Partition function of an Ising antiferromagnet on the truncated tetrahedron

Spins σ = ±1 on sites a to l have H = −ΣJσσ′ over 18 bonds.
J = −1: ab, ac, aj, bc, bg, cd, de, dl, ef, el, fg, fh, gh, hi, ij, ik, jk, kl
Bound ln Z at kT = 1.

Bounds are rounded outwards (lower ones down, upper ones up), and the gaps between them come from the printed numbers.

As a trial state, keep only the tree aj, bc, bg, cd, dl, ef, fg, gh, hi, ij, kl. Correlations multiply along it, with t = tanh(1) = 0.7616, so the other bonds' J⟨σσ⟩ are: ab via jihg, t⁵; ac via jihgb, −t⁶; de via cbgf, t⁵; el via fgbcd, −t⁶; fh via g, −t²; ik via hgbcdl, t⁷; jk via ihgbcdl, −t⁸. Gibbs–Bogoliubov adds (−t² + 2t⁵ − 2t⁶ + t⁷ − t⁸)/T to 12 ln 2 + 11 ln cosh(1), so ln Z ≥ 12.666. Retuning the tree's correlations gives 12.834, with fg moving most, to −0.46.

If a random tree contains each bond with probability ρ, then H is the mean of tree models with couplings J/ρ, and convexity bounds ln Z from above. With the two trees
ab, bc, bg, cd, ef, el, fg, fh, ij, ik, kl
ab, ac, aj, de, dl, fh, gh, hi, ik, jk, kl
equally likely, ln Z ≤ 12 ln 2 + 4 ln cosh(1) + 7 ln cosh(2) ≤ 19.328. Over all 6,000 spanning trees, ρ is the effective resistance: 17/30 on ab, ac, bc, de, dl, el, fg, fh, gh, ij, ik, jk; 7/10 on aj, bg, cd, ef, hi, kl. That gives 19.125.

Any n sites can hold Σρ ≤ n − 1, and within that limit the best ρ evens out |J|/ρ. The densest part is the whole graph, with Σ|J| = 18 for eleven tree bonds. So ln Z ≤ 12 ln 2 + 11 ln cosh(18/11) ≤ 19.103, whatever the signs.

Splitting Z by the relative signs of some spins merges them into one, which feels the sum of their fields. Each line bounds one branch's ln Z with its own best ρ, after any constant ΣJσσ′/T among the merged spins.
a = b: field −2c − g − j; −1 + 11 ln 2 + ln cosh(2) + 9 ln cosh(5/3) ≤ 17.027
a = −b: field g − j; 1 + 11 ln 2 + 9 ln cosh(14/9) + ln cosh(1) ≤ 17.213
a = b = f: field −2c − e − 2g − h − j; −1 + 10 ln 2 + 3 ln cosh(2) + 6 ln cosh(11/6) ≤ 16.900
a = b = −f: field −2c + e + h − j; −1 + 10 ln 2 + ln cosh(2) + 7 ln cosh(12/7) + ln cosh(1) ≤ 15.062
a = −b = f: field −e − h − j; 1 + 10 ln 2 + 7 ln cosh(11/7) + 2 ln cosh(1) ≤ 15.243
a = −b = −f: field e + 2g + h − j; 1 + 10 ln 2 + 2 ln cosh(2) + 6 ln cosh(5/3) + ln cosh(1) ≤ 17.067
a = b = f = g: field −2c − e − 2h − j; −3 + 9 ln 2 + 2 ln cosh(2) + 6 ln cosh(11/6) ≤ 12.881
a = b = f = −g: field −2c − e − j; 1 + 9 ln 2 + ln cosh(2) + 6 ln cosh(5/3) + ln cosh(1) ≤ 15.049
a = b = −f = g: field −2c + e − j; −1 + 9 ln 2 + ln cosh(2) + 6 ln cosh(5/3) + ln cosh(1) ≤ 13.049
a = b = −f = −g: field −2c + e + 2h − j; −1 + 9 ln 2 + 2 ln cosh(2) + 6 ln cosh(11/6) ≤ 14.881
a = −b = f = g: field −e − 2h − j; 1 + 9 ln 2 + ln cosh(2) + 6 ln cosh(5/3) + ln cosh(1) ≤ 15.049
a = −b = f = −g: field −e − j; 1 + 9 ln 2 + 6 ln cosh(3/2) + 2 ln cosh(1) ≤ 13.239
a = −b = −f = g: field e − j; 3 + 9 ln 2 + 6 ln cosh(3/2) + 2 ln cosh(1) ≤ 15.239
a = −b = −f = −g: field e + 2h − j; −1 + 9 ln 2 + ln cosh(2) + 6 ln cosh(5/3) + ln cosh(1) ≤ 13.049
The table sums Z over these branches and those of further splits, giving each its own retuned tree for the lower bound. The spins are picked greedily for the upper bound, in an untimed search. Gaps are relative to ln Z − 12 ln 2, which by enumeration is 5.546.
spins merged | ln Z ≥ | ln Z ≤ | gap | time
ab | 13.087 | 17.818 | 85% | 0.1 s
abf | 13.469 | 17.829 | 79% | 0.2 s
abfg | 13.506 | 16.576 | 55% | 0.3 s
abfgd | 13.668 | 16.403 | 49% | 0.6 s
abfgde | 13.704 | 15.153 | 26% | 1 s
abfgdei | 13.837 | 15.014 | 21% | 1 s
abfgdeik | 13.863 | 13.864 | 0.018% | 0.2 s

Of four rings of 3 bonds, all are frustrated. Enumeration gives the levels −10 (×24), −8 (×120), −6 (×310), −4 (×576), … and ln Z = 13.864. Bethe's choice ρ = 1 gives 16.126, which the bounds already show to be too high. At other temperatures, without branching, ln Z is bounded as follows.
T | tree ≥ | exact | reweighted ≤
4 | 8.64 | 8.82 | 9.22
2 | 9.57 | 10.07 | 11.65
1/2 | 22.15 | 23.27 | 36.71
1/4 | 42.08 | 43.18 | 72.70